Heisenberg chain of seven spins with a mode that reaches one spin

With Pauli matrices X, Y, Z, and no cut-off on the quanta, whose energy is the unit,
H = h + a†a + gV(a + a†), g = 0.8,
h = X₁X₂ + Y₁Y₂ + Z₁Z₂ + X₂X₃ + Y₂Y₃ + Z₂Z₃ + X₃X₄ + Y₃Y₄ + Z₃Z₄ + X₄X₅ + Y₄Y₅ + Z₄Z₅ + X₅X₆ + Y₅Y₆ + Z₅Z₆ + X₆X₇ + Y₆Y₇ + Z₆Z₇,
V = Z₁.
Enclose the lowest energy E.

Bounds are rounded outwards (lower ones down, upper ones up). Gaps come from the printed numbers.

h has the lowest level −11.345. With |A|² = A†A, dropping |a + gV|² leaves h − 0.64V² ≥ −11.985, where
V² = 1.
The bound ignores the commutators
C = [h, V] = 2i(X₁Y₂ − Y₁X₂),
D = [V, C] = −4(X₁X₂ + Y₁Y₂),
C†C = 8 − 8Z₁Z₂.

Eigenstates have ⟨[H, Va]⟩ = ⟨(C − V)a − gV²⟩ = 0. Adding cg times this and its adjoint turns the square into |a + g(1 − c)V − gcC|², and leaves h − g²[(1 + c²)V² − c(1 − c)D + c²C†C]. Its lowest level, a lower bound on E for any c, is at least −11.816 at c = 0.05, −11.723 at 0.1, −11.703 at 0.15, −11.756 at 0.2 and −11.879 at 0.25 (near the best of eleven values tried, 80 ms in all). For c = 0.15 the operator is
h − 0.6544V² + 0.0816D − 0.0144C†C = −0.7696 + 0.6736(X₁X₂ + Y₁Y₂) + 1.1152Z₁Z₂ + X₂X₃ + Y₂Y₃ + Z₂Z₃ + X₃X₄ + Y₃Y₄ + Z₃Z₄ + X₄X₅ + Y₄Y₅ + Z₄Z₅ + X₅X₆ + Y₅Y₆ + Z₅Z₆ + X₆X₇ + Y₆Y₇ + Z₆Z₇.

The adiabatic bound works with the coordinate q = (a + a†)/2 instead. The zero-point energy of an oscillator of frequency κ gives a†a ≥ (1 − κ²)q² − (1 − κ)/2, and what is left can be minimized at each q. The lowest level of h + 1.6qV is concave in q, so it lies above its chords, and its slope is at most 1.6 in size. At q = 0, ±0.2, …, ±1 it is at least −11.345, −11.502, −11.697, −11.919, −12.161, −12.419. With κ = 0.45 the worst piece is −11.193 − 1.21q + 0.7975q² − 0.275, at q ≈ 0.759, so E ≥ −11.927. A finer and wider grid gives −11.926 at κ = 0.45, and a coherent state at q = 0.6 gives E ≤ −11.558.

Ritz gives −11.555 with 1 quantum, −11.611 with 2 and −11.62681 with 4. From below, E ≥ x if every 128×128 pivot Fₙ = h + n − x − (n + 1)g²VFₙ₊₁⁻¹V is positive, where a completed square shows Fₙ ≥ n/2 for large n. With that and Ritz at 16 quanta, E is in [−11.6271780, −11.6271779] (0.6 s). Relative to the shift from h's level (≈ 0.282) the gaps are 127% (square), 27% (commutator) and 106% (adiabatic).

uncertified means | h | D | C†C
lowest level at c = 0 | −11.34 | 6.50 | 14.50
at c = 0.15 | −11.31 | 5.73 | 14.11
Ritz state, with ⟨a†a⟩ ≈ 0.28 | −11.22 | 5.25 | 14.04

As g varies, with the lower bounds on the left:
g | square | commutator (c) | adiabatic (κ) | E | coherent state
0.2 | −11.385 | −11.366 (0.15) | −11.441 (0.9) | [−11.360, −11.359] | −11.352
0.4 | −11.505 | −11.430 (0.15) | −11.564 (0.75) | [−11.406, −11.405] | −11.378
0.6 | −11.705 | −11.540 (0.15) | −11.721 (0.6) | [−11.490, −11.489] | −11.436
0.8 | −11.985 | −11.703 (0.15) | −11.926 (0.45) | [−11.628, −11.627] | −11.558
1.2 | −12.785 | −12.248 (0.1) | −12.560 (0.2) | [−12.157, −12.156] | −12.110
1.6 | −13.905 | −13.206 (0.1) | −13.566 (0.1) | [−13.111, −13.110] | −13.090